Ising model on the close-packed bilayer, with J₁, J₁′, J₂ and J₃

The infinite close-packed bilayer consists of the integer points (x, y, z) with z = 0 or 1 and x − y ≡ z mod 3, with metric R² = x² + xy + y² + 2z². Each site has a spin σ = ±1, and H = Σ J σᵢσⱼ, counting each pair once, with couplings labelled by symmetry class.

class | R² | example | pairs per site
1 | 3 | (0,0,0) to (1,1,0), Δz = 0 | 3
1′ | 3 | (0,0,0) to (1,0,1), Δz = ±1 | 3/2
2 | 6 | (0,0,0) to (0,2,1) | 3/2
3 | 9 | (0,0,0) to (3,0,0), Δz = 0 | 3

Bound the ground-state energy per site, E₀, for (J₁, J₁′, J₂, J₃) = (−3, −2, 1, 3), (8, 6, 2, 1), (4, −3, −1, −1), (6, 6, 2, −1) and (3, −1, 1, 1).

With spatial averages C = ⟨σᵢσⱼ⟩, the energy per site is E = 3J₁C₁ + (3/2)J₁′C₁′ + (3/2)J₂C₂ + 3J₃C₃. An inequality that holds in every state of a small cluster can be averaged over all the cluster's symmetry images. That makes it a linear constraint on these moments in any configuration, periodic or not. Below, a, b, c, … are the values on a cluster's sites, in order, and brackets give the classes of their pairs. Each step adds a constraint that the last optimum violates, and minimizes E again. The steps were picked from a wider search, with the final certificate known.

For (−3, −2, 1, 3), E = −9C₁ − 3C₁′ + (3/2)C₂ + 9C₃. Term by term, E ≥ −45/2 at the moments (C₁, C₁′, C₂, C₃) = (1, 1, −1, −1).
On the triangle a (0,0,0), b (3,0,0), c (1,1,0) [ac, bc in class 1; ab in 3], ⟨(a+b−c)²⟩ = 3 − 4C₁ + 2C₃ ≥ 1, as the sum is odd, so L₁ = 1 − 2C₁ + C₃ ≥ 0. It was −2 at the last optimum; now linear programming gives E ≥ −27/2 at (0, 1, −1, −1).
On the equilateral triangle a (0,0,0), b (3,0,0), c (0,3,0) [all pairs in class 3], (a+b+c)² ≥ 1 gives L₂ = 1 + 3C₃ ≥ 0. It was −2; now E ≥ −21/2 at (1/3, 1, −1, −1/3).
On (0,0,0), (1,1,0), (0,2,1) [ab in 1; bc in 1′; ac in 2], (a−b+c)² ≥ 1 gives L₃ = 1 − C₁ − C₁′ + C₂ ≥ 0. It was −4/3; now E ≥ −17/2 at (1/3, 1, 1/3, −1/3).
On (0,0,0), (3,0,0), (1,0,1) [ac in 1′; bc in 2; ab in 3], (a+b−c)² ≥ 1 gives L₄ = 1 − C₁′ − C₂ + C₃ ≥ 0. It was −2/3; now E ≥ −8 at (1/3, 2/3, 0, −1/3).
The certificate is E + 8 = (27/8)L₁ + (13/8)L₂ + (9/4)L₃ + (3/4)L₄, in which no term is negative. From above, a search of periodic cells suggests σ = −1 only where x − y − z ≡ 0, 1 mod 4 (8-site cell). Per cell 8 of 24, 2 of 12, 6 of 12 and 16 of 24 pairs are antiparallel, which matches the optimum, so E₀ = −8.
Relative to the ordering energy (a uniformly random configuration’s energy minus this one’s), 8, the gap went 181%, 69%, 31%, 6.3%, 0, and dropping one constraint reopens it to 56% (L₁), 41% (L₂), 31% (L₃) or 6.3% (L₄). For general couplings the multipliers are (3J₁′ − 12J₁ − 3J₂)/8 on L₁, (4J₁ + J₁′ + 3J₂ + 8J₃)/8 on L₂, (3J₂ − 3J₁′)/4 on L₃ and (−3J₁′ − 3J₂)/4 on L₄. Varying J₁′ alone, the proof holds for −11 ≤ J₁′ ≤ −1.

For (8, 6, 2, 1), E = 24C₁ + 9C₁′ + 3C₂ + 3C₃. With L₁ to L₄, E ≥ −37 at (−1, −1, −1, −1/3).
On (0,0,0), (1,1,0), (−1,2,0) [all pairs in class 1], (a+b+c)² ≥ 1 gives L₅ = 1 + 3C₁ ≥ 0. It was −2; now E ≥ −21 at (−1/3, −1, −1, −1/3).
On the sites of L₄, (a+b+c)² ≥ 1 gives L₆ = 1 + C₁′ + C₂ + C₃ ≥ 0. It was −4/3; now E ≥ −17 at (−1/3, −1, −1, 1).
On (0,0,0), (1,1,0), (1,0,1) [ab in 1; ac, bc in 1′], (a+b+c)² ≥ 1 gives L₇ = 1 + C₁ + 2C₁′ ≥ 0. It was −4/3; now E ≥ −13 at (−1/3, −1/3, −1, 1/3).
On a (2,−1,0), b (0,0,0), c (3,0,0), d (1,1,0), e (1,0,1) [ab, ac, ad, bd, cd in 1; ae, be, de in 1′; ce in 2; bc in 3], ⟨(a+b+c+d+e)²⟩ = 5 + 10C₁ + 6C₁′ + 2C₂ + 2C₃ ≥ 1, so L₈ = 2 + 5C₁ + 3C₁′ + C₂ + C₃ ≥ 0. It was −4/3; now E ≥ −9 at (−1/3, −1/3, −1/3, 1).
The certificate is E + 9 = 3L₅ + 3L₈. Take σ = −1 only where x + y ≡ 0 mod 2 (4-site cell). Per cell 8 of 12, 4 of 6, 0 of 6 and 8 of 12 pairs are antiparallel, and the moments are (−1/3, −1/3, 1, −1/3), so E₀ = −9.
Relative to the ordering energy, 9, the gap went 311%, 133%, 89%, 44%, 0, and dropping one constraint reopens it to 67% (L₅) or 44% (L₈). The simpler choice of σ = −1 only where z ≡ 0 mod 2 (2-site cell) has moments (1, −1, −1, 1), so the certificate's nonzero terms are L₅ = 4 and L₈ = 4, and it lies 3·4 + 3·4 = 24 above the lower bound.

For (4, −3, −1, −1), E = 12C₁ − (9/2)C₁′ − (3/2)C₂ − 3C₃. With L₁ to L₈, E ≥ −13 at (−1/3, 1, 1, 1).
On the sites of L₇, (a+b−c)² ≥ 1 gives L₉ = 1 + C₁ − 2C₁′ ≥ 0. It was −4/3; now E ≥ −10 at (−1/3, 1/3, 1, 1).
On the sites of L₄, (a−b+c)² ≥ 1 gives L₁₀ = 1 + C₁′ − C₂ − C₃ ≥ 0. It was −2/3; now E ≥ −9 at (−1/3, 1/3, 1/3, 1).
On a (0,0,0), b (1,1,0), c (−1,2,0), d (1,0,1), e (0,2,1) [ab, ac, bc, de in 1; ad, bd, be, ce in 1′; ae, cd in 2], ⟨(a+b+c−d−e)²⟩ = 5 + 8C₁ − 8C₁′ − 4C₂ ≥ 1, so L₁₁ = 1 + 2C₁ − 2C₁′ − C₂ ≥ 0. It was −2/3; now E ≥ −8 at (−1/3, 1/3, −1/3, 1).
On the sites of L₄, (b+c−a)² ≥ 1 gives L₁₂ = 1 − C₁′ + C₂ − C₃ ≥ 0. It was −2/3; now E ≥ −23/3 at (−1/3, 1/9, 1/9, 1).
The certificate is E + 23/3 = (8/3)L₅ + 2L₁₁ + (1/2)L₁₂ + (5/2)(1 − C₃). Take σ = −1 only where x ≡ 0 mod 3 (6-site cell). Per cell 12 of 18, 4 of 9, 4 of 9 and 0 of 18 pairs are antiparallel, which matches the optimum, so E₀ = −23/3.
Relative to the ordering energy, 23/3, the gap went 70%, 30%, 17%, 4.3%, 0, and dropping one constraint reopens it to 24% (L₅), 17% (L₁₁) or 4.3% (L₁₂). As C₁′ = 1/9 + (2/9)L₅ − (1/3)L₁₁ − (1/3)L₁₂ + (1/3)(1 − C₃), any configuration within ε of E₀ has 1/9 − (2/3)ε ≤ C₁′ ≤ 1/9 + (2/15)ε.

For (6, 6, 2, −1), E = 18C₁ + 9C₁′ + 3C₂ − 3C₃. With L₁ to L₁₂, E ≥ −13 at (−1/3, −1/3, −1/3, 1).
On the sites of L₁₁, ⟨(a+b+c+d+e)²⟩ = 5 + 8C₁ + 8C₁′ + 4C₂ ≥ 1, so L₁₃ = 1 + 2C₁ + 2C₁′ + C₂ ≥ 0. It was −2/3; now E ≥ −31/3 at (−1/3, −1/9, −1/9, 1).
The certificate is E + 31/3 = (10/3)L₅ + L₁₀ + 4L₁₃ + 2(1 − C₃). Take σ = −1 only where 3x + z ≡ 0, 1, 3 mod 9 (6-site cell). Per cell 12 of 18, 5 of 9, 5 of 9 and 0 of 18 pairs are antiparallel, which matches the optimum, so E₀ = −31/3.
Relative to the ordering energy, 31/3, the gap went 26%, 0, and dropping one constraint reopens it to 16% (L₅), 6.5% (L₁₀) or 26% (L₁₃). For general couplings the multipliers are (3J₁ − J₁′ − J₂)/3 on L₅, (J₁′ − 2J₂)/2 on L₁₀, (J₁′ + J₂)/2 on L₁₃ and (2J₂ − J₁′ − 6J₃)/2 on (1 − C₃). Varying J₃ alone, the proof holds for J₃ ≤ −1/3.

For (3, −1, 1, 1), E = 9C₁ − (3/2)C₁′ + (3/2)C₂ + 3C₃. With L₁ to L₁₃, E ≥ −6 at (−1/3, 1/3, −1, −1/3).
The certificate is E + 6 = L₂ + (11/4)L₅ + (3/4)L₉ + (3/2)(1 + C₂). Take σ = −1 only where x + y + z ≡ 0 mod 2 (4-site cell). Per cell 8 of 12, 2 of 6, 6 of 6 and 8 of 12 pairs are antiparallel, which matches the optimum, so E₀ = −6.
Relative to the ordering energy, 6, dropping one constraint reopens the gap to 17% (L₂). Dropping just L₅ or L₉ costs nothing. The simpler choice of σ = +1 everywhere has moments (1, 1, 1, 1), so the certificate's nonzero terms are L₂ = 4, L₅ = 4 and 1 + C₂ = 2, and it lies 4 + (11/4)·4 + (3/2)·2 = 18 above the lower bound.

The searches whose results were kept took 0.5 s.